Certifying the spin gap of a C₁₁H₁₁ radical with one square in the Pariser–Parr–Pople model

The molecule is C₁₁H₁₁, with the SMILES [CH2]C1=CC(C=C(C=C)C=C)=C1. Its 11 carbons, numbered in that order, have one π orbital each, and the 11 bonds are 1–2–…–8, 9–10, 2–11, 4–11 and 6–9. The Hamiltonian is H = −t Σ hᵢⱼ + U Σ nᵢ↑nᵢ↓ + Σ Vᵢⱼ(nᵢ − 1)(nⱼ − 1), where hᵢⱼ = Σσ (c†ᵢσ cⱼσ + h.c.) hops along a bond. Here t = 2.4 eV and U = 11.13 eV. The geometry is idealized as flat, with bonds of 1.4 Å, regular rings, radial bonds from the rings and 120° angles in the chains; 11–4–5–6, 4–5–6–7, 9–6–7–8 and 5–6–9–10 are trans. The last sum has each pair of atoms once. At r Å apart, Vᵢⱼ is the Mataga–Nishimoto form U/(1 + Ur/14.4) rounded to 0.01 eV, which at the shortest distances gives 5.35 eV at 1.40 Å, 4.40 eV at 1.98 Å and 3.87 eV at 2.425 Å.

For 11 π electrons in this finite lattice model, E(S) is the lowest energy with total spin S. Which spin lies lowest, and by how much?

Bounds are rounded outwards (lower ones down, upper ones up). Gaps and percentages come from the rounded numbers.

The Hückel levels are ±5.521, ±4.555, ±2.400 (twice), ±0.777 and 0 eV, so 11 free electrons leave an open shell, with one in the orbital at 0 eV. That level is spanned by |3⟩ − |11⟩. Atoms 1, 3, 5, 7, 9 and 11 form one sublattice, against five in the other, so Ovchinnikov's rule suggests S = 1/2. The table has the first four of the six possible spins.

S | multiplets | free electrons | E(S) ≤ (Lanczos vector)
1/2 | 104,544 | −31.31 | −18.895
3/2 | 81,675 | −29.75 | −17.982
5/2 | 24,200 | −24.95 | −15.197
7/2 | 2,904 | −20.15 | −12.254

The trial states suggest Δ = E(3/2) − E(1/2) ≈ 0.913 eV, but a positive lower bound on Δ needs a lower bound on E(3/2) above −18.895 eV. We minimize ⟨H⟩ over moments for which ⟨A†B⟩ is a positive semidefinite matrix, and verify the dual solution in interval arithmetic. The sector enters as ⟨A†Z⟩ = 0 for Z = Σnᵢ − 11 and the total Sᶻ − S and S⁺, which annihilate a multiplet's top state. Moments are averaged over particle–hole conjugation. Rung 0 draws A and B from 1, cᵢσ, nᵢ, nᵢ↑nᵢ↓, cᵢ↑cᵢ↓ and the spins Sᵢ, and each later rung adds a family, all together with adjoints, spin-rotated images and i ↔ j.

rung | added | moments | seconds | E(1/2) ≥ | E(3/2) ≥ | Δ ≥ | Δ ≤
0 | – | 462 and 462 | 0.3 | −31.308 | −29.754 | −10.859 | 13.326
1 | nᵢ↓cᵢ↑ on the 11 atoms | 627 and 627 | 0.6 | −22.055 | −20.822 | −1.927 | 4.073
2 | c†ᵢσ cⱼσ′ and cᵢσ cⱼσ′ on the 11 bonds | 1538 and 1538 | 5.8 | −20.544 | −19.173 | −0.278 | 2.562
3 | Sᶻᵢcⱼ↑ + S⁻ᵢcⱼ↓ on the 11 bonds | 2098 and 2098 | 12 | −19.672 | −18.620 | 0.275 | 1.690
4 | nᵢcⱼ↑ on the 11 bonds | 2998 and 2998 | 31 | −19.529 | −18.460 | 0.435 | 1.547
5 | c†ⱼ↓cᵢ↑cᵢ↓ on the 11 bonds | 4224 and 4224 | 66 | −19.418 | −18.400 | 0.495 | 1.436

Rung 3 is the first to prove Δ > 0, and the last bracket is 103% as wide as the expected gap. For the other spins, rung 1 without the condition on S⁺ gives E(S) ≥ −18.055 eV for all S ≥ 5/2. So the ground state is a doublet, as the sublattice count suggested, and these bounds put every other spin at least 0.495 eV higher. The differences of each rung's two lower bounds, 1.233, 1.371, 1.052, 1.069 and 1.018 eV from rung 1 on, are only estimates. At rung 3, a rotation-invariant mixture with only ⟨S²⟩ ≥ 15/4 has 1002 moments and gives E(3/2) ≥ −19.788 eV, a loss of 1.168 eV. Keeping Sᶻ = 3/2 but dropping the condition on S⁺ gives −18.621 eV, a loss of 0.001 eV.

Some uncertified moments at rung 5, beside the trial states', are:

moment | S = 1/2, optimum | S = 1/2, trial | S = 3/2, optimum | S = 3/2, trial
⟨Sᶻ₁⟩ | 0.090 | 0.100 | 0.288 | 0.307
⟨Sᶻ₂⟩ | −0.041 | −0.058 | −0.055 | −0.088
⟨Sᶻ₃⟩ | 0.241 | 0.278 | 0.324 | 0.339
⟨Sᶻ₄⟩ | −0.047 | −0.079 | −0.005 | −0.025
⟨Sᶻ₅⟩ | 0.037 | 0.050 | 0.142 | 0.150
⟨Sᶻ₆⟩ | −0.018 | −0.042 | 0.128 | 0.166
⟨Sᶻ₇⟩ | 0.008 | 0.018 | −0.018 | −0.053
⟨Sᶻ₈⟩ | −0.010 | −0.032 | 0.195 | 0.208
⟨h₁₂⟩ | 1.349 | 1.428 | 1.136 | 1.159
⟨h₂₃⟩ | 0.770 | 0.707 | 0.867 | 0.871
⟨h₂,₁₁⟩ | 0.772 | 0.708 | 0.867 | 0.872
⟨h₃₄⟩ | 0.930 | 0.971 | 0.774 | 0.733
⟨h₄₅⟩ | 1.004 | 0.866 | 1.232 | 1.312
⟨h₄,₁₁⟩ | 0.929 | 0.965 | 0.775 | 0.731
⟨h₅₆⟩ | 1.210 | 1.288 | 0.815 | 0.673
⟨h₆₇⟩ | 0.829 | 0.758 | 0.974 | 0.975
electrons per orbital at −2.400 | 1.850 | 1.840 | 1.795 | 1.811
electrons per orbital at −0.777 | 1.575 | 1.636 | 1.103 | 1.057
electrons per orbital at 0.000 | 1.000 | 1.000 | 1.000 | 1.000
electrons per orbital at 0.777 | 0.425 | 0.364 | 0.897 | 0.943
electrons per orbital at 2.400 | 0.150 | 0.160 | 0.205 | 0.189

For the plain Hubbard model on the same graph, in units of t, the first rungs give these lower bounds on Δ.

model | E(1/2) ≤ | E(3/2) ≤ | difference | rung 1 | rung 2 | rung 3
Hubbard, U = 1t | −10.650 | −10.155 | 0.495 | 0.361 | 0.374 | 0.437
Hubbard, U = 2t | −8.708 | −8.309 | 0.399 | 0.016 | 0.075 | 0.248
Hubbard, U = 4t | −6.027 | −5.736 | 0.291 | −0.468 | −0.328 | 0.031